Li₃⁸⁺ as an isosceles triangle with an apex of 120°: a lower bound from the local energy of a combination of Slater functions

An electron moves around these fixed nuclei, with positions (x, y, z) in bohr:
  1: charge 3 at (−0.233, 0, 0)
  2: charge 3 at (0.117, 0.606, 0)
  3: charge 3 at (0.117, −0.606, 0)
E is the ground-state energy. In atomic units, without the constant repulsion between the nuclei, H = −∇²/2 + V, where V is the sum over the nuclei of −(charge)/(distance from the nucleus). Write Δ for ∇².
A variational calculation with many Gaussians gives E ≈ −13.602 (computed). The task is to prove a lower bound without a basis set.

Terms that are alike share a coefficient, and are written as sums:
  Σ is over all the nuclei
  Σ_A is over nucleus 1
  Σ_B is over nuclei 2 and 3
  Σ_K is over the pairs (1, 2) and (1, 3), 0.70 apart
  Σ_L is over the pair (2, 3), 1.2 apart
  Σ_T is over the triple (1, 2, 3)
Inside a sum, a, b and d are the electron's distances from the first, second and third nucleus. So |∇a| = 1 and Δa = 2/a, and c = ∇a·∇b is the cosine of the angle between the directions to the two nuclei. Also r² = x² + y² + z².

For a positive function P, which may have cusps but no kink across a surface, the local energy of φ = P is
  W = Hφ/φ = V − ΔP/(2P).
For any state ψ, integration by parts gives ⟨ψ|H − W|ψ⟩ = ∫|∇ψ − ψ∇φ/φ|²/2 ≥ 0, so E ≥ inf W (Barta's inequality). If P is a linear combination of fixed functions, W ≥ a given bound is one linear constraint on the coefficients for each point, so the best bound comes from linear programs, and needs no integrals. Only a few constraints are active. Adding a multiple of f to P changes W at the rate ((V − W)f − Δf/2)/P. The sum of these rates, weighted by the active constraints' Lagrange multipliers, is the rate at which the best bound starts to change, so it gives the coefficient's sign. The exception is an f that outgrows P far away, as a negative coefficient would then make P negative. Limits are for ε → 0⁺. Where W diverges, the constraint is that its leading coefficient is not negative, and the rates are those of that coefficient. The rates use the printed coefficients. Multipliers and optimized values are only computed. The multipliers add up to 1, apart from those where W diverges, and negligible ones are left out. “Proved” means that P > 0 and W ≥ the bound were verified for all configurations by interval arithmetic on boxes, with 1/r as a coordinate far away, and with each pole bounded through its coefficient. Proved bounds are rounded down, and the gaps and their percentages come from the bounds and E as printed.

Far away, W tends to −k²/2 if P falls off as exp(−kr), so the bound can only approach E if k ≤ √(−2E) ≈ 5.22. Start with equal orbitals on all the nuclei, P = Σ(exp(−4.6a)). At a nucleus, W has a pole with coefficient 4.6/P minus the charge. For one nucleus of each kind:
  nucleus 1: P ≈ 1.080, coefficient 1.259
  nucleus 2: P ≈ 1.044, coefficient 1.406
No pole is negative, and E ≥ −18.3 is proved, which leaves a gap of 4.7 to the computed E. W is lowest at (0.04, 0.22, 0), 0.35 from nucleus 1, which is constraint (1).

Each new term comes from a scan of simple ones, with exponents and constants sized from the variational calculation. Every candidate in turn is added, with all the coefficients roughly optimized, and is set aside if that fails or makes them very large. One of the rest is picked by how close its bound comes to the computed E, with a penalty for a long formula. The other candidates shown are sampled afterwards, favouring those that gain, but leaving out any that beat it or nearly tie. Pairs of the candidates shown are tried too, though some may be skipped. A pair is kept only if it looks clearly better than those tried that include the term picked and have no tiny coefficient. The search also tries dropping a term that it added earlier. These tries are reported only when they are adopted.

Round 1. About 80 candidates are tried for a term βf, including these:
  f = Σ_K(exp(−2.3a − 2.3b)), Δf = Σ_K((−4.6/a − 4.6/b + 10.58(1 + c)) exp(−2.3a − 2.3b)).
  f = exp(−4.6√(0.5 + r²)), Δf = (21.16r²/(0.5 + r²) + 4.6r²/((0.5 + r²)√(0.5 + r²)) − 13.8/√(0.5 + r²)) exp(−4.6√(0.5 + r²)).
  f = Σ_B(a² exp(−4.6a)), Δf = Σ_B((6 − 27.6a + 21.16a²) exp(−4.6a)). It outgrows P far away, so β ≥ 0.
  f = Σ_T(exp(−1.6a − 1.6b − 1.6d)).
With all the coefficients optimized again:
  f | rate at (1) | best β | bound
  Σ_K(exp(−2.3a − 2.3b)) | 4.5 | 4.0 | −15.0
  exp(−4.6√(0.5 + r²)) | 0.56 | 11 | −16.4
  Σ_B(a² exp(−4.6a)) | 0.25 | 3.6 | −18.0
  Σ_T(exp(−1.6a − 1.6b − 1.6d)) | 1.7 | 8.5 | −14.7
Keep Σ_T(exp(−1.6a − 1.6b − 1.6d)), so that P = Σ(exp(−4.6a)) + β Σ_T(exp(−1.6a − 1.6b − 1.6d)).
With β = 8.5, E ≥ −14.72 is proved, which leaves a gap of 1.1.
At the optimum, the active constraints are:
  (1) (−0.31, 0.51, 0), 0.44 from nucleus 2: multiplier 0.8
  (2) (−0.32, 0.1, 0), 0.13 from nucleus 1: multiplier 0.2

Round 2. About 80 candidates are tried for a term γf, including these:
  f = Σ_L((a − b) exp(−4.6a) + (b − a) exp(−4.6b)), Δf = Σ_L((2/a − 2/b − 18.4 + 9.2b/a + 21.16a − 21.16b + 9.2c) exp(−4.6a) + (−2/a + 2/b − 18.4 + 9.2a/b − 21.16a + 21.16b + 9.2c) exp(−4.6b)).
  f = Σ_L(exp(−2.3a − 2.3b)/(a + b)), Δf = Σ_L((−4.6/(a(a + b)) − 4.6/(b(a + b)) + 10.58(1 + c)/(a + b) − 2/(a(a + b)²) − 2/(b(a + b)²) + 9.2(1 + c)/(a + b)² + 4(1 + c)/(a + b)³) exp(−2.3a − 2.3b)).
  f = Σ_K(exp(−2.3a − 2.3b)).
  f = Σ_K((a² − b²) exp(−6a)), Δf = Σ_K((−36a + 12b²/a + 36a² − 36b² + 24bc) exp(−6a)).
  f = Σ_L(b exp(−4.6a) + a exp(−4.6b)), Δf = Σ_L((2/b − 9.2b/a + 21.16b − 9.2c) exp(−4.6a) + (2/a − 9.2a/b + 21.16a − 9.2c) exp(−4.6b)). It outgrows P far away, so γ ≥ 0.
With all the coefficients optimized again:
  f | rates at (1), (2) | weighted sum | best γ | bound
  Σ_L((a − b) exp(−4.6a) + (b − a) exp(−4.6b)) | 0.77, 0.38 | 0.69 | 0.22 | −14.59
  Σ_L(exp(−2.3a − 2.3b)/(a + b)) | −0.043, −0.25 | −0.084 | −3.1 | −14.48
  Σ_K(exp(−2.3a − 2.3b)) | 0.78, −0.53 | 0.52 | 0.95 | −14.43
  Σ_K((a² − b²) exp(−6a)) | 0.56, −6.5 | −0.85 | −0.14 | −14.66
  Σ_L(b exp(−4.6a) + a exp(−4.6b)) | −0.26, −1.0 | −0.41 | no gain (meaning under about 1% of what is left to gain)
Keep Σ_K(exp(−2.3a − 2.3b)), so that P = Σ(exp(−4.6a)) + β Σ_T(exp(−1.6a − 1.6b − 1.6d)) + γ Σ_K(exp(−2.3a − 2.3b)).
With γ = 0.9 and β = 4, E ≥ −14.45 is proved, which leaves a gap of 0.85.
At the optimum, the active constraints are:
  (1) (−0.33, 0.02, 0.27), 0.29 from nucleus 1: multiplier 0.57
  (2) (−0.42, 0.26, 0.01), 0.32 from nucleus 1: multiplier 0.43

Round 3. About 80 candidates are tried for a term δf, including these:
  f = Σ_B(a² exp(−4.6a)). It outgrows P far away, so δ ≥ 0.
  f = Σ_K(exp(−4.6b)/(1 + a)), Δf = Σ_K((−9.2/(b(1 + a)) + 21.16/(1 + a) − 2/(a(1 + a)²) + 9.2c/(1 + a)² + 2/(1 + a)³) exp(−4.6b)).
  f = Σ_K(b exp(−4.6a)), Δf = Σ_K((2/b − 9.2b/a + 21.16b − 9.2c) exp(−4.6a)). It outgrows P far away, so δ ≥ 0.
  f = Σ_K((a − b)² exp(−2.3a − 2.3b)), Δf = Σ_K((4(a − b)/a − 4.6(a − b)²/a − 4(a − b)/b − 4.6(a − b)²/b + 4(1 − c) + 10.58(1 + c)(a − b)²) exp(−2.3a − 2.3b)).
With all the coefficients optimized again:
  f | rates at (1), (2) | weighted sum | best δ | bound
  Σ_B(a² exp(−4.6a)) | −0.074, 0.00037 | −0.042 | no gain
  Σ_K(exp(−4.6b)/(1 + a)) | −0.48, −0.41 | −0.45 | −0.79 | −14.14
  Σ_K(b exp(−4.6a)) | 2.1, 1.6 | 1.9 | 0.59 | −14.02
  Σ_K((a − b)² exp(−2.3a − 2.3b)) | 0.28, −0.026 | 0.15 | 58 | −14.14
Keep Σ_K(b exp(−4.6a)), so that P = Σ(exp(−4.6a)) + β Σ_T(exp(−1.6a − 1.6b − 1.6d)) + γ Σ_K(exp(−2.3a − 2.3b)) + δ Σ_K(b exp(−4.6a)).
With δ = 0.6, γ = 2.2 and β = 7.5, E ≥ −14.02 is proved, which leaves a gap of 0.42.
At the optimum, the active constraints are:
  (1) (−0.16, 0, 0.22), 0.23 from nucleus 1: multiplier 0.62
  (2) (0.01, 0.6, 0.3), 0.32 from nucleus 2: multiplier 0.38

Round 4. So far k = 4.6. Try other values in P = Σ(exp(−ka)) + β Σ_T(exp(−ka/3 − kb/3 − kd/3)) + γ Σ_K(exp(−0.5ka − 0.5kb)) + δ Σ_K(b exp(−ka)), with k/3 rounded up to two digits, optimizing the coefficients for each:
  k = 3.7: −16.25
  k = 4.1: −15.17
  k = 4.5: −14.28
  k = 4.6: −14.02
  k = 4.9: −14.56
  k = 5.2: −15.50
So k stays at 4.6.

Round 5. About 70 candidates are tried for a term ηf, including these:
  f = Σ_L(exp(−2.3a − 2.3b)), Δf = Σ_L((−4.6/a − 4.6/b + 10.58(1 + c)) exp(−2.3a − 2.3b)).
  f = Σ_K(exp(−4.6b)/(0.5 + a)), Δf = Σ_K((−9.2/(b(0.5 + a)) + 21.16/(0.5 + a) − 2/(a(0.5 + a)²) + 9.2c/(0.5 + a)² + 2/(0.5 + a)³) exp(−4.6b)).
  f = Σ_K((a² − b²) exp(−6a)).
  f = Σ_K((a − b)² exp(−2.3a − 2.3b)).
  f = exp(−6√(0.2 + r²)), Δf = (36r²/(0.2 + r²) + 6r²/((0.2 + r²)√(0.2 + r²)) − 18/√(0.2 + r²)) exp(−6√(0.2 + r²)).
  f = Σ_A(a² exp(−4.6a)), Δf = Σ_A((6 − 27.6a + 21.16a²) exp(−4.6a)). It outgrows P far away, so η ≥ 0.
  f = Σ_L(b exp(−4.6a) + a exp(−4.6b)).
With all the coefficients optimized again:
  f | rates at (1), (2) | weighted sum | best η | bound
  Σ_L(exp(−2.3a − 2.3b)) | −0.081, 0.019 | −0.043 | −0.32 | −14.01
  Σ_K(exp(−4.6b)/(0.5 + a)) | −0.52, 0.30 | −0.21 | −0.30 | −13.97
  Σ_K((a² − b²) exp(−6a)) | 0.32, 0.19 | 0.27 | 0.31 | −13.96
  Σ_K((a − b)² exp(−2.3a − 2.3b)) | 0.13, −0.0013 | 0.080 | 3.1 | −13.95
  exp(−6√(0.2 + r²)) | 0.081, −0.064 | 0.026 | 0.47 | −14.01
  Σ_A(a² exp(−4.6a)) | −0.15, 0.022 | −0.085 | no gain
  Σ_L(b exp(−4.6a) + a exp(−4.6b)) | −0.53, 0.80 | −0.025 | no gain
Keep Σ_K((a − b)² exp(−2.3a − 2.3b)), so that P = Σ(exp(−4.6a)) + β Σ_T(exp(−1.6a − 1.6b − 1.6d)) + γ Σ_K(exp(−2.3a − 2.3b)) + δ Σ_K(b exp(−4.6a)) + η Σ_K((a − b)² exp(−2.3a − 2.3b)).
With η = 3, δ = 0.5, γ = 4.4 and β = 10.6, E ≥ −13.96 is proved, which leaves a gap of 0.36.
At the optimum, the active constraints are:
  (1) (0.44, 0.52, 0), 0.33 from nucleus 2: multiplier 0.45
  (2) (−0.26, 0, 0.31), 0.31 from nucleus 1: multiplier 0.28
  (3) (−0.34, 0.42, 0.16), 0.46 from nucleus 1: multiplier 0.27

Round 6. About 70 candidates are tried for a term ζf, including these:
  f = Σ_K(exp(−2.3a − 4.6b)), Δf = Σ_K((−4.6/a − 9.2/b + 5.29(5 + 4c)) exp(−2.3a − 4.6b)).
  f = Σ_T((a + b + d) exp(−1.6a − 1.6b − 1.6d)).
  f = Σ_K(exp(−2.3a − 2.3b)/(a + b)), Δf = Σ_K((−4.6/(a(a + b)) − 4.6/(b(a + b)) + 10.58(1 + c)/(a + b) − 2/(a(a + b)²) − 2/(b(a + b)²) + 9.2(1 + c)/(a + b)² + 4(1 + c)/(a + b)³) exp(−2.3a − 2.3b)).
  f = Σ_K(ab exp(−2.3a − 2.3b)), Δf = Σ_K((2a/b + 2b/a − 4.6a(2 + c) − 4.6b(2 + c) + 2c + 10.58ab(1 + c)) exp(−2.3a − 2.3b)). It outgrows P far away, so ζ ≥ 0.
With all the coefficients optimized again:
  f | rates at (1), (2), (3) | weighted sum | best ζ | bound
  Σ_K(exp(−2.3a − 4.6b)) | −0.16, −0.12, −0.027 | −0.11 | −1.5 | −13.84
  Σ_T((a + b + d) exp(−1.6a − 1.6b − 1.6d)) | 0.078, 0.047, 0.11 | 0.078 | 2.1 | −13.89
  Σ_K(exp(−2.3a − 2.3b)/(a + b)) | −0.37, −0.41, −0.058 | −0.30 | −0.79 | −13.81
  Σ_K(ab exp(−2.3a − 2.3b)) | 0.056, 0.0091, 0.10 | 0.055 | 0.95 | −13.93
Keep Σ_K(exp(−2.3a − 2.3b)/(a + b)), so that P = Σ(exp(−4.6a)) + β Σ_T(exp(−1.6a − 1.6b − 1.6d)) + γ Σ_K(exp(−2.3a − 2.3b)) + δ Σ_K(b exp(−4.6a)) + η Σ_K((a − b)² exp(−2.3a − 2.3b)) + ζ Σ_K(exp(−2.3a − 2.3b)/(a + b)).
With ζ = −0.8, η = 5, δ = 0.5, γ = 8.3 and β = 9.8, E ≥ −13.82 is proved, which leaves a gap of 0.22.

In all, P = Σ(exp(−4.6a)) + 9.8 Σ_T(exp(−1.6a − 1.6b − 1.6d)) + 8.3 Σ_K(exp(−2.3a − 2.3b)) + 0.5 Σ_K(b exp(−4.6a)) + 5 Σ_K((a − b)² exp(−2.3a − 2.3b)) − 0.8 Σ_K(exp(−2.3a − 2.3b)/(a + b))
gives E ≥ −13.82. The gap is 1.6% of the binding energy, −E.